Solvable potentials from below for a cubic potential on the line

(a) A particle on the line has H = −d²/dx² + V with V = 4|x|³ + x² + |x|/2 (ħ²/2m = 1). E₀ < E₁ < … are its levels among odd states. Bound the first levels from below, each by its own solvable potential, and enclose the spacing E₁ − E₀.
(b) As in (a), with V = 4|x|³ + x² + 9|x|.

Bounds are rounded outwards (lower ones down, upper ones up). Percentages and bounds on E₁ − E₀ come from the rounded numbers as printed.

(a) Writing ψ = xf(|x|) makes f a radial function in 3 dimensions, with ∇²f = f″ + 2f′/x and weight x². Below, x stands for |x|.

By the min–max principle, V ≥ V₀ + C everywhere puts each level at least C above the matching level of V₀. The best V₀ can differ for each n.

Level n = 0. The harmonic potential V₀ = 25x²/4 has levels eₙ = (5/2)(4n + 3). Since
  V − V₀ + 11/12 = 4x³ − 21x²/4 + x/2 + 11/12 = (x − 5/6)²(4x + 2/3) + (3/4)(x − 7/9)² ≥ 0
min–max gives E₀ ≥ 15/2 − 11/12 = 79/12.

Level n = 1. The harmonic potential V₀ = 64x²/9 has levels eₙ = (8/3)(4n + 3). Since
  V − V₀ + 13/8 = 4x³ − 55x²/9 + x/2 + 13/8 = (x − 1)²(4x + 1/2) + (25/18)(x − 9/10)² ≥ 0
min–max gives E₁ ≥ 56/3 − 13/8 = 409/24.

Level n = 2. The harmonic potential V₀ = 9x² has levels eₙ = 3(4n + 3). Since
  V − V₀ + 25/6 = 4x³ − 8x² + x/2 + 25/6 = 4x(x − 4/3)² + (8/3)(x − 5/4)² + x/18 ≥ 0
min–max gives E₂ ≥ 33 − 25/6 = 173/6.

Upper bounds. The eigenvalues of H on any two-dimensional subspace, its Ritz values, lie above E₀ and E₁ in turn. Take φ = x² e^(−5x) and the orthogonal χ = (x − 7/10)φ. Matrix elements are taken as (g, Hh) = ∫(g′h′ + Vgh). Averaging over the normalized φ², ⟨xⁿ⁺¹⟩/⟨xⁿ⟩ = (n + 7)/10, so ⟨1/x²⟩ = 10/3, ⟨1/x⟩ = 5/3, ⟨x⟩ = 7/10, ⟨x²⟩ = 14/25, ⟨x³⟩ = 63/125, ⟨x⁴⟩ = 63/125 and ⟨x⁵⟩ = 693/1250. Then
  (φ, Hφ) = ⟨4x³ + x² + x/2 + 25 − 20/x + 4/x²⟩ = 252/125 + 14/25 + 7/20 + 25 − 100/3 + 40/3 = 3963/500
  (φ, Hχ) = ⟨4x⁴ − 9x³/5 − x²/5 + 493x/20 − 85/2 + 20/x − 14/(5x²)⟩ = 252/125 − 567/625 − 14/125 + 3451/200 − 85/2 + 100/3 − 28/3 = −1241/5000
  (χ, Hχ) = ⟨4x⁵ − 23x⁴/5 + 53x³/50 + 2479x²/100 − 12951x/200 + 225/4 − 91/(5x) + 49/(25x²)⟩ = 1386/625 − 1449/625 + 3339/6250 + 17353/1250 − 90657/2000 + 225/4 − 91/3 + 98/15 = 71867/50000
  ‖χ‖² = ⟨x² − 7x/5 + 49/100⟩ = 14/25 − 49/50 + 49/100 = 7/100
The Ritz values solve (E − 3963/500)(E − 71867/3500) = 1540081/1750000, so E₀ ≤ 12451/875 − √((22063/3500)² + 1540081/1750000) < 7.86 and E₁ ≤ 12451/875 + √((22063/3500)² + 1540081/1750000) < 20.61.

So 6.58 ≤ E₀ ≤ 7.86 and 17.04 ≤ E₁ ≤ 20.61, which gives 9.18 ≤ E₁ − E₀ ≤ 14.03. Numerically (not certified) the levels are 6.967, 18.262 and 30.808, so the lower bounds 6.58, 17.04 and 28.83 miss by 3.4%, 11% and 18% of the first spacing.

(b) Level n = 0. The isotonic potential V₀ = 289x²/25 − 284/(5625x²) has levels eₙ = (17/5)(4n + 217/75). Since
  x²(V − V₀ − 29/12) = 4x⁵ − 264x⁴/25 + 9x³ − 29x²/12 + 284/5625 = (x − 3/10)²[4x(x − 11/10)² + (16/25)(x − 7/8)² + 121x/6075 + 23/324] + 124x³/30375 + 47x²/67500 ≥ 0
min–max gives E₀ ≥ 3689/375 + 29/12 = 6127/500.

Level n = 1. The isotonic potential V₀ = 4761x²/400 − 39/(1600x²) has levels eₙ = (69/20)(4n + 59/20). Since
  x²(V − V₀ − 79/40) = 4x⁵ − 4361x⁴/400 + 9x³ − 79x²/40 + 39/1600 = (x − 6/5)²[4x(x − 1/5)² + (4051/15360)(x − 1/4)² + 37x/460800 + 109/245760] + 2593x⁴/76800 + 137x³/28800 ≥ 0
min–max gives E₁ ≥ 9591/400 + 79/40 = 10381/400.

Level n = 2. The isotonic potential V₀ = 49x²/4 − 591/(40000x²) has levels eₙ = (7/2)(4n + 297/100). Since
  x²(V − V₀ − 29/20) = 4x⁵ − 45x⁴/4 + 9x³ − 29x²/20 + 591/40000 = (x − 13/10)²[(x − 1/8)²(4x + 23/180) + (1/45)(x − 1/80)²] + (1/16)(x − 91/250)² + 1557/500000 ≥ 0
min–max gives E₂ ≥ 7679/200 + 29/20 = 7969/200.

Upper bounds. Take φ = x² e^(−5x) and the orthogonal χ = (x − 7/10)φ. Averaging over the normalized φ², ⟨xⁿ⁺¹⟩/⟨xⁿ⟩ = (n + 7)/10, so ⟨1/x²⟩ = 10/3, ⟨1/x⟩ = 5/3, ⟨x⟩ = 7/10, ⟨x²⟩ = 14/25, ⟨x³⟩ = 63/125, ⟨x⁴⟩ = 63/125 and ⟨x⁵⟩ = 693/1250. Then
  (φ, Hφ) = ⟨4x³ + x² + 9x + 25 − 20/x + 4/x²⟩ = 252/125 + 14/25 + 63/10 + 25 − 100/3 + 40/3 = 3469/250
  (φ, Hχ) = ⟨4x⁴ − 9x³/5 + 83x²/10 + 187x/10 − 85/2 + 20/x − 14/(5x²)⟩ = 252/125 − 567/625 + 581/125 + 1309/100 − 85/2 + 100/3 − 28/3 = 867/2500
  (χ, Hχ) = ⟨4x⁵ − 23x⁴/5 + 239x³/25 + 1289x²/100 − 6059x/100 + 225/4 − 91/(5x) + 49/(25x²)⟩ = 1386/625 − 1449/625 + 15057/3125 + 9023/1250 − 42413/1000 + 225/4 − 91/3 + 98/15 = 49321/25000
  ‖χ‖² = ⟨x² − 7x/5 + 49/100⟩ = 14/25 − 49/50 + 49/100 = 7/100
The Ritz values solve (E − 3469/250)(E − 49321/1750) = 751689/437500, so E₀ ≤ 18401/875 − √((12519/1750)² + 751689/437500) < 13.76 and E₁ ≤ 18401/875 + √((12519/1750)² + 751689/437500) < 28.31.

So 12.25 ≤ E₀ ≤ 13.76 and 25.95 ≤ E₁ ≤ 28.31, which gives 12.19 ≤ E₁ − E₀ ≤ 16.06. Numerically (not certified) the levels are 12.484, 26.216 and 40.453, so the lower bounds 12.25, 25.95 and 39.84 miss by 1.7%, 1.9% and 4.5% of the first spacing.